Anderson's cluster bound for the Ising model in a tilted field on the infinite kagome lattice

Each site is bonded to its four nearest neighbours. With Pauli matrices, H = Σ J ZᵢZⱼ − Σ h Xᵢ − Σ b Zᵢ. Enclose the ground-state energy per site, e₀, for
  (a) J = −1; h = 6; b = 2
  (b) J = −1; h = 4; b = 2
  (c) J = −1; h = 4; b = 1

Bounds are rounded outwards (lower ones down, upper ones up). Percentages come from the rounded numbers as printed.

(a) The lattice contains a star with four arms, with bonds 1–2, 1–3, 1–4, 1–5. Let K be the same model on this cluster, with J = −2; h = 12 on site 1 and 3 elsewhere; b = 4 on site 1 and 1 elsewhere. Its couplings total ΣJ = −8, Σh = 24, Σb = 8, which is what H has for 4 sites, counting half of each bond at a site. The lattice's symmetries reach every site and every bond, so all copies of K add up to a multiple of H. Hence e₀ is at least K's lowest level divided by that number of sites.

No off-diagonal element is positive, so by Perron–Frobenius some ground state is nonnegative and has every symmetry. Up to the site permutations (2 3 4 5) and (2 3), the amplitudes (with their weights) are ψ₁ on ↑↑↑↑↑ (1), ψ₂ on ↓↑↑↑↑ (1), ψ₃ on ↑↓↑↑↑ (4), ψ₄ on ↓↓↑↑↑ (4), ψ₅ on ↑↓↓↑↑ (6), ψ₆ on ↓↓↓↑↑ (6), ψ₇ on ↑↓↓↓↑ (4), ψ₈ on ↓↓↓↓↑ (4), ψ₉ on ↑↓↓↓↓ (1), ψ₁₀ on ↓↓↓↓↓ (1). The weight w counts the configurations that share an amplitude. K is symmetric for the squared norm Σ wψ², and ⟨K⟩ = Σ wψ(Kψ)/Σ wψ². On the amplitudes, K acts as
  (Kψ)₁ = −16ψ₁ − 12ψ₂ − 12ψ₃
  (Kψ)₂ = −12ψ₁ + 8ψ₂ − 12ψ₄
  (Kψ)₃ = −3ψ₁ − 10ψ₃ − 12ψ₄ − 9ψ₅
  (Kψ)₄ = −3ψ₂ − 12ψ₃ + 6ψ₄ − 9ψ₆
  (Kψ)₅ = −6ψ₃ − 4ψ₅ − 12ψ₆ − 6ψ₇
  (Kψ)₆ = −6ψ₄ − 12ψ₅ + 4ψ₆ − 6ψ₈
  (Kψ)₇ = −9ψ₅ + 2ψ₇ − 12ψ₈ − 3ψ₉
  (Kψ)₈ = −9ψ₆ − 12ψ₇ + 2ψ₈ − 3ψ₁₀
  (Kψ)₉ = −12ψ₇ + 8ψ₉ − 12ψ₁₀
  (Kψ)₁₀ = −12ψ₈ − 12ψ₉
For any positive ψ, the lowest level is a weighted average of the entry-by-entry ratios Kψ/ψ, as the overlap of ψ with that nonnegative ground state shows. So the least ratio is a lower bound (Barta). ψ = (62, 27, 31, 17, 16, 11, 9, 8, 6, 7) gives Kψ = (−1688, −732, −844, −450, −436, −298, −240, −212, −144, −168), so e₀ ≥ (−109/4)/4 = −109/16 = −6.8125.

For an upper bound, give every site the unnormalized amplitudes (2, 1) on ↑, ↓, with ⟨Z⟩ = 3/5 and ⟨X⟩ = 4/5. With 2 bonds per site, e₀ ≤ −2·(3/5)·(3/5) − 6·(4/5) − 2·(3/5) = −6.72.

Hence −6.8125 ≤ e₀ ≤ −6.72, a gap of 1.4% of the trial energy's depth below the spectrum's mean (at 0).

(b) The lattice contains a star with four arms, with bonds 1–2, 1–3, 1–4, 1–5. Let K be the same model on this cluster, with J = −2; h = 8 on site 1 and 2 elsewhere; b = 4 on site 1 and 1 elsewhere. Its couplings total ΣJ = −8, Σh = 16, Σb = 8, which is what H has for 4 sites.

Now
  (Kψ)₁ = −16ψ₁ − 8ψ₂ − 8ψ₃
  (Kψ)₂ = −8ψ₁ + 8ψ₂ − 8ψ₄
  (Kψ)₃ = −2ψ₁ − 10ψ₃ − 8ψ₄ − 6ψ₅
  (Kψ)₄ = −2ψ₂ − 8ψ₃ + 6ψ₄ − 6ψ₆
  (Kψ)₅ = −4ψ₃ − 4ψ₅ − 8ψ₆ − 4ψ₇
  (Kψ)₆ = −4ψ₄ − 8ψ₅ + 4ψ₆ − 4ψ₈
  (Kψ)₇ = −6ψ₅ + 2ψ₇ − 8ψ₈ − 2ψ₉
  (Kψ)₈ = −6ψ₆ − 8ψ₇ + 2ψ₈ − 2ψ₁₀
  (Kψ)₉ = −8ψ₇ + 8ψ₉ − 8ψ₁₀
  (Kψ)₁₀ = −8ψ₈ − 8ψ₉
ψ = (54, 17, 19, 8, 7, 4, 3, 3, 2, 2) gives Kψ = (−1152, −360, −404, −162, −148, −84, −64, −46, −24, −40), so e₀ ≥ (−64/3)/4 = −16/3 ≥ −5.3334.

For an upper bound, give every site the unnormalized amplitudes (3, 1) on ↑, ↓, with ⟨Z⟩ = 4/5 and ⟨X⟩ = 3/5. With 2 bonds per site, e₀ ≤ −2·(4/5)·(4/5) − 4·(3/5) − 2·(4/5) = −5.28.

Hence −5.3334 ≤ e₀ ≤ −5.28, a gap of 1.0% of the trial energy's depth below the spectrum's mean (at 0).

(c) The lattice contains a triangle, with bonds 1–2, 1–3, 2–3. Let K be the same model on this cluster, with J = −2; h = 4; b = 1. Its couplings total ΣJ = −6, Σh = 12, Σb = 3, which is what H has for 3 sites.

Up to the site permutations (1 2 3) and (1 2), the amplitudes (with their weights) are ψ₁ on ↑↑↑ (1), ψ₂ on ↓↑↑ (3), ψ₃ on ↓↓↑ (3), ψ₄ on ↓↓↓ (1). Now
  (Kψ)₁ = −9ψ₁ − 12ψ₂
  (Kψ)₂ = −4ψ₁ + ψ₂ − 8ψ₃
  (Kψ)₃ = −8ψ₂ + 3ψ₃ − 4ψ₄
  (Kψ)₄ = −12ψ₃ − 3ψ₄
ψ = (90, 37, 24, 27) gives Kψ = (−1254, −515, −332, −369), so e₀ ≥ (−209/15)/3 = −209/45 ≥ −4.6445.

For an upper bound, give every site the unnormalized amplitudes (7, 3) on ↑, ↓, with ⟨Z⟩ = 20/29 and ⟨X⟩ = 21/29. With 2 bonds per site, e₀ ≤ −2·(20/29)·(20/29) − 4·(21/29) − 20/29 = −3816/841 ≤ −4.5374.

Hence −4.6445 ≤ e₀ ≤ −4.5374, a gap of 2.4% of the trial energy's depth below the spectrum's mean (at 0).